Free energy of the spin-½ XY antiferromagnet in a field on the kagome lattice at T = 4

The infinite kagome lattice has sites A, B and C in each cell (x,y). The bonds are A–B, A–B(−1,0), A–C, A–C(0,−1), B–C, B–C(1,−1) and their translates, where a bare letter means cell 0. Each site has Pauli matrices X, Y, Z, and H is the sum of XᵢXⱼ + YᵢYⱼ over bonds and −3 Zᵢ over sites. Bound f = −T ln tr e^(−H/T) per site.

Bounds are rounded outwards (lower ones down, upper ones up). Gaps and their scale Δ come from the printed numbers, and Δ is rounded up.

Cover the lattice with copies of a tile of N sites. The product of their Gibbs states gives Nf ≤ −T ln tr e^(−H_tile/T) + ⟨cut bonds⟩ (Gibbs–Bogoliubov). For a lower bound, put bonds related by H's symmetries in one class, and divide each coupling in the tile by the share of its class that the tiles keep. H is then the mean of that tiling's symmetric images, and as f is concave in H, Nf is at least the scaled tile's free energy.

The tile 1 = A, 2 = B, 3 = C has these levels, with Sᶻ = ΣZᵢ/2.
Sᶻ = ±1/2: on ↑↑↓, ↑↓↑, ↓↑↑, [0, 2, 2; 2, 0, 2; 2, 2, 0] gives −2 (×2), 4
Sᶻ = ±3/2: 0
These are without the field, which adds −6 Sᶻ.
The trace is e^(9/4) + 2e^(5/4) + 3e^(−1/4) + e^(−7/4) + e^(−9/4) ≈ 19.084, and the cut bonds average zero, so f ≤ −3.9318. Scaling 1–2, 1–3, 2–3 by 2 makes the trace e^(9/4) + 2e^(7/4) + 2e^(1/4) + e^(−5/4) + e^(−9/4) + e^(−11/4) ≈ 24.02, so f ≥ −4.2386.

These are the bounds from the most compact tiles found, with times that leave out that search.
N | bonds kept | f ≥ | f ≤ | time
3 | 3 of 6 | −4.2386 | −3.9318 | 0.01 s
6 | 7 of 12 | −4.2129 | −3.9570 | 0.02 s
9 | 12 of 18 | −4.1584 | −3.9746 | 0.09 s
12 | 18 of 24 | −4.1279 | −3.9960 | 3 s

Now order the sites by y, then x, then letter. Give each a shield, a few earlier sites, and let h be its bonds to earlier sites plus its field. By strong subadditivity, f is at least the mean over sites of ⟨h⟩ − T[S(site and shield) − S(shield)]. Each term alone is at least −T ln λmax(R), where R is e^(−h/T) traced over the site.
A has the earlier neighbours B(−1,0), C(0,−1), and R has eigenvalues 2.589, 2.807, 2.942, 3.160. Its shield then grows by C(1,−1), C(−1,0), C(2,−1).
B has the earlier neighbours A, C(1,−1), and R has eigenvalues 2.589, 2.807, 2.942, 3.160. Its shield then grows by C(2,−1), C(−1,0), C(3,−1).
C has the earlier neighbours B, A, and R has eigenvalues 2.589, 2.807, 2.942, 3.160. Its shield then grows by C(−1,0), C(2,−1), C(−2,0).
So −(4/3) ln(3.160 × 3.160 × 3.160) gives f ≥ −4.61. The Markov entropy decomposition instead minimizes that mean over density matrices that agree wherever their images under H's symmetries overlap, with shields grown to k sites. Its gap to the best tiling's f ≤ −3.9960 is given relative to Δ = 1.30, the most that the best lower bound lets f lie below −T ln 2.
k | unknown averages | f ≥ | gap/Δ | time
2 | 10 | −4.0863 | 6.9% | 0.2 s
3 | 58 | −4.0670 | 5.5% | 0.2 s
4 | 289 | −4.0665 | 5.4% | 1 s
5 | 1265 | −4.0664 | 5.4% | 9 s

These are some uncertified averages in the density matrices that attain those bounds, with a dash where none of them holds the sites.
average | k = 2 | k = 3 | k = 5
⟨XX⟩ on A, B | −0.130 | −0.124 | −0.123
⟨Z⟩ on A | 0.556 | 0.561 | 0.561
⟨XX⟩ on A, C(1,−1) | 0.378 | 0.025 | 0.020
⟨XX⟩ on B(−1,0), C(1,−1) | – | −0.015 | −0.003
⟨XX⟩ on C(0,−1), C(1,−1) | – | −0.006 | −0.007
⟨XX⟩ on A, C(2,−1) | – | 0.070 | 0.001

For comparison, the high-temperature series −T ln 2 − (13/2)T⁻¹ + (4/3)T⁻² + (325/12)T⁻³ is no bound. It is set beside the bounds on f here.
T | k = 3 ≥ | tiles ≤ | series
16 | −11.486 | −11.456 | −11.485
8 | −6.295 | −6.243 | −6.284
4 | −4.067 | −3.996 | −3.891
2 | −3.283 | −3.220 | −0.918
1 | −3.054 | −3.028 | 21.224